Two spinless fermions on a ring with a barrier

Two spinless fermions (ħ = m = 1) move in the continuum on a ring of circumference 10, with −5 ≤ x ≤ 5, in the potential v(x) = 2χ[−0.25, 0.25], where χ is 1 on its interval and 0 elsewhere. They have the Gaussian repulsion w(r) = 2 exp(−r²) along the chord r = (10/π)|sin(πΔx/10)|. E is the lowest level without flux. What does a flux Φ of half a quantum do?

Bounds, including those on one-particle levels, are rounded outwards (lower ones down, upper ones up). Tabulated gaps come from the printed numbers.

The lowest one-particle levels are:
Φ | orbital | free wavenumber | energy to first order in v | certified at least
0 | 1 | 0 | 0 + 0.1000 | 0.0364
0 | 2, 3 | ±(1/5)π | 0.1974 + 0.1000 ± 0.0984 | 0.1988, 0.3370
0 | 4, 5 | ±(2/5)π | 0.7896 + 0.1000 ± 0.0935 | 0.7954, 0.9720
0 | 6, 7 | ±(3/5)π | 1.7765 + 0.1000 ± 0.0858 | 1.7895, 1.9713
½ | 1, 2 | ±(1/10)π | 0.0493 + 0.1000 ± 0.0996 | 0.0497, 0.1473
½ | 3, 4 | ±(3/10)π | 0.4441 + 0.1000 ± 0.0963 | 0.4474, 0.6105
Dropping w gives E ≥ 0.0364 + 0.1988 = 0.2352.

A preliminary trial state gives E ≤ 0.27. Bazley's inequality w ≥ P[P(w + c)⁻¹P]⁻¹P − c holds for any projection P and shift c > 0. If P keeps the orbital products with energy under the cutoff 0.27 + c, all others stay at or above 0.27, and a finite matrix gives the bound. For the orbitals (1,2) alone, ⟨w⟩ ≈ 0.373 − 0.334 ≈ 0.039 would become 1/9.049 − 0.1 ≈ 0.011 at c = 0.1. The cutoff 0.37 keeps one state and gives 0.245. The final trial state's main configurations in the first eight orbitals have these uncertified weights.
orbitals | energy | in that matrix's lowest state | in the final trial state
(1,2) | 0.0364 + 0.1988 = 0.2352 | 1.0000 | 0.9871
(2,3) | 0.1988 + 0.3370 = 0.5358 | left out | 0.0080
(3,4) | 0.3370 + 0.7954 = 1.1324 | left out | 0.0021
(2,5) | 0.1988 + 0.9720 = 1.1708 | left out | 0.0014
(1,4) | 0.0364 + 0.7954 = 0.8318 | left out | 0.0005
(4,5) | 0.7954 + 0.9720 = 1.7674 | left out | 0.0004
(5,6) | 0.9720 + 1.7895 = 2.7615 | left out | 0.0002
all others | – | under 0.0005 | 0.0003

Rayleigh–Ritz gives upper bounds, and gaps are relative to w's effect, 0.0273.
c | cutoff | states | lower | upper | gap | time
0.1 | 0.37 | 1 | 0.245 | 0.275 | 110% | 20 ms
0.5 | 0.77 | 3 | 0.255 | 0.271 | 59% | 20 ms
1 | 1.27 | 8 | 0.2598 | 0.2651 | 19% | 20 ms
3 | 3.27 | 21 | 0.26226 | 0.26301 | 2.7% | 20 ms
10 | 10.27 | 75 | 0.262508 | 0.262520 | 0.044% | 30 ms
At the fixed cutoff 3.27, c = 0.15 gives 0.25802, c = 1.5 gives 0.26171, c = 3 gives 0.26226 and c = 3.3 gives only the omitted states' 3.27 − 3.3 = −0.03. Altogether 0.262508 ≤ E ≤ 0.262520. Even without w, the enclosures of the orbital energies would leave a gap of 6.3×10⁻⁶.

The same method encloses the other state.
state | bound without w | main orbitals and weight | lower | upper | minus E
lowest level at Φ = ½ | 0.1970 | (1,2), 99% | 0.225864 | 0.225883 | [−0.036656, −0.036625]
The flux lowers the ground state by between 0.036625 and 0.036656.

Other repulsions give:
w | ground state at Φ = 0 | at Φ = ½ | shift
0.2 exp(−r²) | [0.23907, 0.23909] | [0.20102, 0.20105] | [−0.03807, −0.03802]
0.5 exp(−r²) | [0.24414, 0.24415] | [0.20634, 0.20637] | [−0.03781, −0.03777]
exp(−r²) | [0.25133, 0.25135] | [0.21395, 0.21398] | [−0.03740, −0.03735]
3 exp(−r²) | [0.27096, 0.27097] | [0.23492, 0.23495] | [−0.03605, −0.03601]